Pairing the squares of a quadratic Hamiltonian

A particle in the plane has coordinates x, y and momenta p, q, with [x, p] = [y, q] = i. Find the lowest energy E₀ of H = (p − 3y)² + q² + (3x + y)² + (3x + 2y − p)².

E₀ is rounded down, and the product state's energy is rounded up. Percentages come from the rounded numbers as printed.

Number the squared operators in order, with [Lⱼ, Lₖ] = icⱼₖ. Then Lⱼ² + Lₖ² ≥ |cⱼₖ|, the difference being (Lⱼ ± iLₖ)†(Lⱼ ± iLₖ). The pairings give
  c₁₂ = −3 and c₃₄ = −3: H ≥ 6
  c₁₃ = −3 and c₄₂ = 2: H ≥ 5
  c₁₄ = −3 and c₂₃ = −1: H ≥ 4

Rotating L₂, L₃ and L₄ keeps H, and turns the first pairing's bound into n·(e ± b) for any unit vector n, where e and b are the two columns above. A rotation of all four makes two pairs that commute with each other, so the best n is sharp. Here e + b = (−6, −1, −4) and e − b = (0, −5, −2), with squared lengths 53 and 29. So E₀ = √53 > 7.280.

With symmetrized products, H = 18x² + 18xy − 6xp + 14y² − 10yp + 2p² + q². The best centred product state has √(18·2 − 3²) + √(14·1) = 3√3 + √14 < 8.938, which is 23% too high, while the best plain pairing, 6, is 18% too low.